Bound states of a network with five attractive vertices and four leads

The wires are AB, AC, BH, CE, DI, EF, EH, FG, GI of length 1; AD of length 2. Half-infinite leads start at C and E (three of them). A continuous ψ has the energy ∫ψ′² + Σαψ(vertex)², with α = −1 at C, D, F, G and H; α = 0 at A; α = 2 at B, E and I. Count the levels λ = −κ² below the continuum, and bound them.

Bounds on λ and κ are rounded outwards (lower ones down, upper ones up), and for the supersolution κ coth κℓ is rounded down and κ/sinh κℓ up. Percentages and factors come from the printed bounds, and are rounded up.

For given vertex values, named after the vertices, the least energy is approached with ψ linear on the wires and nearly constant on the leads:

5A²/2 + 4B² + C² + D²/2 + 5E² + F² + G² + H² + 4I² − 2AB − 2AC − AD − 2BH − 2CE − 2DI − 2EF − 2EH − 2FG − 2GI
= 4(B − A/4 − H/4)² + (C − A − E)² + (1/2)(D − A − 2I)² + (F − E − G)² + (3/4)(H − A/3 − 4E/3)² + (2/3)(A − 2E − 3I/2)² − (E + G + 2I)² + (G + I)² + (7/2)I².

With one negative square, there is exactly one negative level.

Cutting every wire at its midpoint lowers all levels, and forcing ψ = 0 at a vertex's neighbours raises the lowest. Either way, each attractive vertex is left at the centre of a star, whose κ solves one equation.

vertex | cut star | pinned star
C | κ[1 + 2 tanh(κ/2)] = 1, κ ≤ 0.624 | unbound: Σ1/ℓ = 2 ≥ 1
D | κ[tanh(κ/2) + tanh(κ)] = 1, κ ≤ 0.888 | unbound: Σ1/ℓ = 3/2 ≥ 1
F, G, H | κ[2 tanh(κ/2)] = 1, κ ≤ 1.044 | unbound: Σ1/ℓ = 2 ≥ 1

So λ₁ ≥ −1.09. No pinned star binds, though the network does.

For given vertex values, the least energy plus κ²∫ψ² is a quadratic form. Its matrix Q has the diagonal α + κ×(leads) + Σκ coth κℓ and the off-diagonals −κ/sinh κℓ. At κ = 0.57, (κ coth κℓ, κ/sinh κℓ) is (1.106, 0.948) for ℓ = 1; (0.699, 0.407) for ℓ = 2. Rounded down and applied to (9, 5, 11, 27, 10, 51, 55, 12, 19), Q gives

A: 2.911×9 − 0.948×(5 + 11) − 0.407×27 = 0.042
B: 4.212×5 − 0.948×(9 + 12) = 1.152
C: 1.782×11 − 0.948×(9 + 10) = 1.59
D: 0.805×27 − 0.407×9 − 0.948×19 = 0.06
E: 7.028×10 − 0.948×(11 + 51 + 12) = 0.128
F: 1.212×51 − 0.948×(10 + 55) = 0.192
G: 1.212×55 − 0.948×(51 + 19) = 0.3
H: 1.212×12 − 0.948×(5 + 10) = 0.324
I: 4.212×19 − 0.948×(27 + 55) = 2.292

Such a positive vector with no negative row (a supersolution) makes Q positive semidefinite, so λ₁ ≥ −0.3249. In general Q has one negative pivot for each level below −κ². Take the pivots from A to I.

At κ = 0.558 they are 2.90, 3.89, 1.42, 0.717, 6.33, 1.06, 0.353, 0.732, 0.017, and at 0.557 the negative one is I's −0.0060, so −0.3114 ≤ λ₁ ≤ −0.3102.

Against that upper bound, κ² of the deepest cut star overstates the binding energy by at most a factor of 3.6, and the supersolution, with κ set just above the numerical ground state's, overstates it by at most 4.8%.

With R the inverse of the zero-energy form's matrix, changing one α by −1/Rᵥᵥ makes that form singular, and a level passes through zero.

vertex | α | Rᵥᵥ | the count becomes
A | 0 | 11/7 | 2 for α < −7/11 ≈ −0.636
B | 2 | 4/7 | 2 for α < 1/4
C | −1 | 22/7 | 2 for α < −29/22 ≈ −1.32
D | −1 | 29/7 | 2 for α < −36/29 ≈ −1.24
E | 2 | 2/7 | 2 for α < −3/2
F | −1 | 8/7 | 2 for α < −15/8 ≈ −1.88
G | −1 | 9/7 | 2 for α < −16/9 ≈ −1.78
H | −1 | 15/7 | 2 for α < −22/15 ≈ −1.47
I | 2 | 2/7 | 2 for α < −3/2